Two-electron density-matrix bounds for cyclic C₂H₅B, (8e, 9o)

The model geometry is C2v, with these bond lengths in Å: C1–C2 1.54; each B–C 1.54; C1–H1, C1–H2, C2–H3, C2–H4 1.09; B–H5 1.19. Angle: H1–C1–C2 118°. Dihedrals: B–C1–C2–H3 −110°, H5–B–C1–C2 180°. H is the Coulomb Hamiltonian of 8 electrons in the 9 natural orbitals of a ¹A₁ CASSCF/cc-pVDZ solution, with 7 inner orbitals (5 a₁, 2 b₂) kept full. This finite model is defined by its integrals in double precision, and its lower bounds say nothing about the continuum.

Orbitals (C2v labels; main atomic weights; outer means beyond the valence shells):
1 (a₁): σ(C–H); H1/H2/H3/H4 1s 46%, C 2p 33%
2 (b₂): σ(C–H); H1/H2/H3/H4 1s 44%, C 2p 29%
3 (b₁): σ(C–H); C 2p 61%, H1/H2/H3/H4 1s 34%
4 (a₂): σ(C–H); C 2p 50%, H1/H2/H3/H4 1s 50%
5 (b₁): σ*(C–H); H1/H2/H3/H4 1s 64%, C 2p 34%
6 (a₁): σ*(C–H); H1/H2/H3/H4 1s 51%, C 2s 27%
7 (b₂): σ*(C–C, C–H); H1/H2/H3/H4 1s 54%, C 2s 24%
8 (a₂): σ*(C–H); H1/H2/H3/H4 1s 49%, C 2p 48%
9 (b₁): outer

The determinant Φ with occupations |222200000⟩ lies at −103.2697 hartree. E is H's lowest singlet eigenvalue, in millihartree (mEh) from there, and −E will be called the correlation energy. How closely does each positivity condition bound E, and what does it forbid?

Energy bounds are rounded outwards (lower ones down, upper ones up). The gaps and percentages that follow come from the printed numbers, and are rounded down where marked ≥.

⟨H⟩ is linear in the one- and two-electron density matrices (the moments), so its minimum under conditions that every state obeys is a lower bound, here certified in interval arithmetic. The minimizing moments are called the optimum. With annihilators a, occupations n = a†a and their total N, ⟨B†B⟩ ≥ 0 for any linear combination B of monomials aa (D), a†a† (Q) or a†a (G). For aaa (T1) or a†aa (T2), the three-electron terms cancel in ⟨B†B + BB†⟩ ≥ 0. The moments are spin-invariant, and obey the sum rules ⟨X(N − 8)⟩ = ⟨XS_z⟩ = 0 for X = 1 or a†a. So the 8 electrons form 10 singlet and 18 triplet pairs, and the 10 holes 15 and 30. The 486 distinct moments fill blocks of these sizes.
operators | A₁ | A₂ | B₁ | B₂
D, Q, spin 0 | 15 | 10 | 10 | 10
D, Q, spin 1 | 6 | 10 | 10 | 10
G, spin 0 | 21 | 20 | 20 | 20
G, spin 1 | 21 | 20 | 20 | 20
T1, spin 1/2 | 60 | 60 | 60 | 60
T1, spin 3/2 | 22 | 22 | 18 | 22
T2, spin 1/2 | 182 | 182 | 183 | 182
T2, spin 3/2 | 82 | 82 | 78 | 82

H couples Φ by V = 115 mEh to a function with occupations |221110010⟩ that lies Δ = 2195 above it, so those two alone reach about Δ/2 − √(V² + Δ²/4) = −6.0. Full CI (1,368 ¹A₁ functions) gives a state Ψ with the leading weights |222200000⟩ 0.962, |221110010⟩ 0.0041, |112201100⟩ 0.0038, |212100110⟩ 0.0021, |122101010⟩ 0.0021, |122110100⟩ 0.0020 and occupations 1.982, 1.982, 1.981, 1.977, 0.019, 0.019, 0.019, 0.016, 0.004. Ψ proves E ≤ −72.4316 and is numerically exact, so a lower bound's gap to that is its own slack. Among cheaper upper bounds, CISD (66 functions) gives −70.3, CISDT (276 functions) gives −70.50 and CISDTQ (717 functions) gives −72.409.

In the ladder, Pauli caps each spin orbital at one electron. An eigenvalue is the least value of a condition's mean square over B with coefficients of norm 1, and the last column has those below −10⁻⁵ of the next two conditions, at each optimum.
conditions | E ≥ | gap | gap over −E | seconds | eigenvalues
D | −4375 | 4302.5684 | 5940% | 0.2 | Q −2.9, G −12
D+Pauli | −3724 | 3651.5684 | 5041% | 0.2 | Q −1.0, G −6.0
DQ | −381 | 308.5684 | 426% | 0.3 | G −2.9, T1 −0.48
DG | −80.36 | 7.9284 | 11% | 0.4 | Q −0.013, T1 −0.011
DQG | −78.64 | 6.2084 | 8.6% | 0.5 | T1 −0.0038, T2 −0.0058
DQG+T1 | −74.038 | 1.6064 | 2.2% | 1.2 | T2 −0.0018
DQG+T2 | −72.5013 | 0.0697 | 0.096% | 6.0 | –
DQG+T1+T2 | −72.4968 | 0.0652 | 0.090% | 5.0 | –

D alone lets orbital 2 [σ(C–H)] hold 3.83 electrons, and Pauli closes 15% of the D gap.

The D+Pauli optimum violates Q, for example on orbital 4 [σ(C–H)]. For B = a†₄↑a†₄↓, B†B = (1−n₄↑)(1−n₄↓) = 1 − n₄↑ − n₄↓ + n₄↑n₄↓ has the mean 0.004 in Ψ, but −0.974 in that optimum. In all, Q closes 92% of the D+Pauli gap. Imposing this inequality alone gives E ≥ −3719, or 0.1% of the gain from Q.

The DQ optimum violates G, for example on orbitals 5, 6 [σ*(C–H)], 7 [σ*(C–C, C–H)] and 8 [σ*(C–H)]. Take B₁ = a†₆↑a₅↓ and B₂ = a†₇↑a₈↓.
rounded mean of | Ψ | DQ
B₁†B₁ = n₅↓(1−n₆↑) = n₅↓ − n₅↓n₆↑ | 0.008 | −0.199
B₂†B₂ = (1−n₇↑)n₈↓ = n₈↓ − n₇↑n₈↓ | 0.006 | −0.205
B₁†B₂ = a†₅↓a₆↑a†₇↑a₈↓ = a†₅↓a†₇↑a₈↓a₆↑ | 0.002 | −1.109
The last column's −0.205 for B₂ is already impossible, and the cross term makes it worse. For B = B₁ + B₂, ⟨B†B⟩ = −0.199 − 0.205 − 2×1.109 = −2.622, against 0.018 in Ψ. In all, G closes 98% of the DQ gap. Imposing this 2×2 block alone gains next to nothing. All of G on these 4 orbitals gives E ≥ −377, or 1.3% of the gain from G.

The DG optimum violates Q, for example on orbitals 2 [σ(C–H)] and 7 [σ*(C–C, C–H)]. Take B₁ = a†₇↑a†₇↓ and B₂ = a†₂↑a†₂↓.
rounded mean of | Ψ | DG
B₁†B₁ = (1−n₇↑)(1−n₇↓) = 1 − n₇↑ − n₇↓ + n₇↑n₇↓ | 0.9839 | 0.9844
B₂†B₂ = (1−n₂↑)(1−n₂↓) = 1 − n₂↑ − n₂↓ + n₂↑n₂↓ | 0.0025 | 0.0001
B₁†B₂ = a₇↓a₇↑a†₂↑a†₂↓ = a†₂↑a†₂↓a₇↓a₇↑ | −0.0322 | −0.0406
In the last column the cross term's size exceeds the Cauchy–Schwarz limit √(0.9844×0.0001) = 0.0099. For B = B₁ + 16B₂, ⟨B†B⟩ = 0.9844 + 256×0.0001 − 32×0.0406 = −0.2892, against 0.5935 in Ψ. In all, Q closes 22% of the DG gap. Imposing this 2×2 block alone gains next to nothing. All of Q on these 2 orbitals gains next to nothing.

The DQG optimum violates T1, for example on orbitals 3, 4 [σ(C–H)], 5 [σ*(C–H)] and 9 [outer]. Take B₁ = a₅↓a₄↑a₃↑ and B₂ = a₉↓a₄↑a₃↑ (braces are anticommutators).
rounded mean of | Ψ | DQG
{B₁†, B₁} = n₃↑n₄↑n₅↓ + (1−n₃↑)(1−n₄↑)(1−n₅↓) = 1 − n₃↑ − n₄↑ − n₅↓ + n₃↑n₄↑ + n₃↑n₅↓ + n₄↑n₅↓ | 0.0030 | 0.0007
{B₂†, B₂} = n₃↑n₄↑n₉↓ + (1−n₃↑)(1−n₄↑)(1−n₉↓) | 0.0012 | 0.0003
{B₁†, B₂} = [n₃↑n₄↑ − (1−n₃↑)(1−n₄↑)]a†₅↓a₉↓ = −(1 − n₃↑ − n₄↑)a†₅↓a₉↓ | −0.0006 | −0.0019
In the last column the cross term's size exceeds the Cauchy–Schwarz limit √(0.0007×0.0003) = 0.0005. For B = B₁ + B₂, ⟨B†B + BB†⟩ = 0.0007 + 0.0003 − 2×0.0019 = −0.0028, against 0.0030 in Ψ. In all, T1 closes 74% of the DQG gap. Imposing this 2×2 block alone gains next to nothing. All of T1 on these 4 orbitals gives E ≥ −78.60, or 0.9% of the gain from T1.

The DQG optimum violates T2, for example on orbitals 2, 4 [σ(C–H)], 7 [σ*(C–C, C–H)], 8 [σ*(C–H)] and 9 [outer]. Take B₁ = a†₇↓a₉↑a₂↑, B₂ = a†₉↓a₈↑a₄↑ and B₃ = a†₈↓a₉↑a₄↑, with {B₁†, B₂} = 0.
rounded mean of | Ψ | DQG
{B₁†, B₁} = n₂↑(1−n₇↓)n₉↑ + (1−n₂↑)n₇↓(1−n₉↑) = n₇↓ − n₂↑n₇↓ + n₂↑n₉↑ − n₇↓n₉↑ | 0.0041 | 0.0049
{B₂†, B₂} = n₄↑n₈↑(1−n₉↓) + (1−n₄↑)(1−n₈↑)n₉↓ | 0.0047 | 0.0041
{B₃†, B₃} = n₄↑(1−n₈↓)n₉↑ + (1−n₄↑)n₈↓(1−n₉↑) | 0.0037 | 0.0018
{B₁†, B₃} = −[n₉↑ + (1−n₉↑)]a†₂↑a†₈↓a₇↓a₄↑ = −a†₂↑a†₈↓a₇↓a₄↑ | 0.0022 | 0.0028
{B₂†, B₃} = −[n₄↑ + (1−n₄↑)]a†₈↑a†₈↓a₉↓a₉↑ = −a†₈↑a†₈↓a₉↓a₉↑ | −0.0015 | −0.0026
For B = B₁ − B₂ − 2B₃, the last column gives ⟨B†B + BB†⟩ = 0.0049 + 0.0041 + 4×0.0018 − 4×0.0028 − 4×0.0026 = −0.0054, against 0.0088 in Ψ. In all, T2 closes 99% of the DQG gap. Imposing this 3×3 block alone gains next to nothing. All of T2 on these 5 orbitals gives E ≥ −78.62, or 0.3% of the gain from T2.

The DQG+T1 optimum violates T2, for example on orbitals 1, 2, 3, 4 [σ(C–H)] and 9 [outer]. Take B₁ = a†₁↓a₃↑a₁↑, B₂ = a†₂↓a₃↑a₂↑, B₃ = a†₄↓a₄↑a₃↑ and B₄ = a†₉↓a₉↑a₃↑.
rounded mean of | Ψ | DQG+T1
{B₁†, B₁} = n₁↑(1−n₁↓)n₃↑ + (1−n₁↑)n₁↓(1−n₃↑) = n₁↓ − n₁↑n₁↓ + n₁↑n₃↑ − n₁↓n₃↑ | 0.00485 | 0.00484
{B₂†, B₂} = n₂↑(1−n₂↓)n₃↑ + (1−n₂↑)n₂↓(1−n₃↑) | 0.00483 | 0.00466
{B₃†, B₃} = n₃↑n₄↑(1−n₄↓) + (1−n₃↑)(1−n₄↑)n₄↓ | 0.00471 | 0.00449
{B₄†, B₄} = n₃↑n₉↑(1−n₉↓) + (1−n₃↑)(1−n₉↑)n₉↓ | 0.00067 | 0.00030
{B₁†, B₂} = [n₃↑ + (1−n₃↑)]a†₁↑a†₂↓a₂↑a₁↓ = a†₁↑a†₂↓a₂↑a₁↓ | −0.00221 | −0.00200
{B₁†, B₃} = −[n₃↑ + (1−n₃↑)]a†₁↑a†₄↓a₄↑a₁↓ = −a†₁↑a†₄↓a₄↑a₁↓ | 0.00182 | 0.00173
{B₁†, B₄} = −[n₃↑ + (1−n₃↑)]a†₁↑a†₉↓a₉↑a₁↓ = −a†₁↑a†₉↓a₉↑a₁↓ | 0.00017 | 0.00032
{B₂†, B₃} = −[n₃↑ + (1−n₃↑)]a†₂↑a†₄↓a₄↑a₂↓ = −a†₂↑a†₄↓a₄↑a₂↓ | 0.00183 | 0.00178
{B₂†, B₄} = −[n₃↑ + (1−n₃↑)]a†₂↑a†₉↓a₉↑a₂↓ = −a†₂↑a†₉↓a₉↑a₂↓ | 0.00015 | 0.00018
{B₃†, B₄} = [n₃↑ + (1−n₃↑)]a†₄↑a†₉↓a₉↑a₄↓ = a†₄↑a†₉↓a₉↑a₄↓ | −0.00047 | −0.00058
For B = B₁ + B₂ − B₃ − 3B₄, the last column gives ⟨B†B + BB†⟩ = 0.00484 + 0.00466 + 0.00449 + 9×0.00030 − 2×0.00200 − 2×0.00173 − 6×0.00032 − 2×0.00178 − 6×0.00018 − 6×0.00058 = −0.00081, against 0.00396 in Ψ. In all, T2 closes 96% of the DQG+T1 gap. Imposing this 4×4 block alone gives E ≥ −74.034, or 0.3% of the gain from T2. All of T2 on these 5 orbitals gives E ≥ −74.029, or 0.6% of that gain.

The optima's moments, here and above, are uncertified. In this selection, n with no arrow counts both spins, and S is an orbital's spin.
rounded mean of | Ψ | DQG+T1+T2 | DQG+T1 | DQG | DQ
n₁, n₂ | 1.982 | 1.982 | 1.982 | 1.980 | 1.057
n₃ | 1.981 | 1.981 | 1.981 | 1.982 | 1.023
n₄ | 1.977 | 1.977 | 1.976 | 1.971 | 1.045
n₅ | 0.019 | 0.019 | 0.020 | 0.021 | 0.940
n₆, n₇ | 0.019 | 0.019 | 0.019 | 0.020 | 0.943
n₈ | 0.016 | 0.016 | 0.017 | 0.018 | 0.940
n₉ | 0.004 | 0.004 | 0.004 | 0.007 | 0.052
a†₅↑a†₅↓a₄↓a₄↑ | −0.038 | −0.038 | −0.039 | −0.048 | 0.034
a†₅↑a†₅↓a₃↓a₃↑ | −0.036 | −0.036 | −0.035 | −0.038 | −0.045
a†₈↑a†₈↓a₄↓a₄↑ | −0.035 | −0.035 | −0.034 | −0.027 | −0.040
S₃·S₄ | −0.004 | −0.004 | −0.003 | −0.003 | 0.013

So −72.4968 ≤ E ≤ −72.4316. CISD provably holds at least 70.3/78.64 ≥ 89.3% of the correlation energy by DQG, and 70.3/72.4968 ≥ 96.9% by DQG+T1+T2.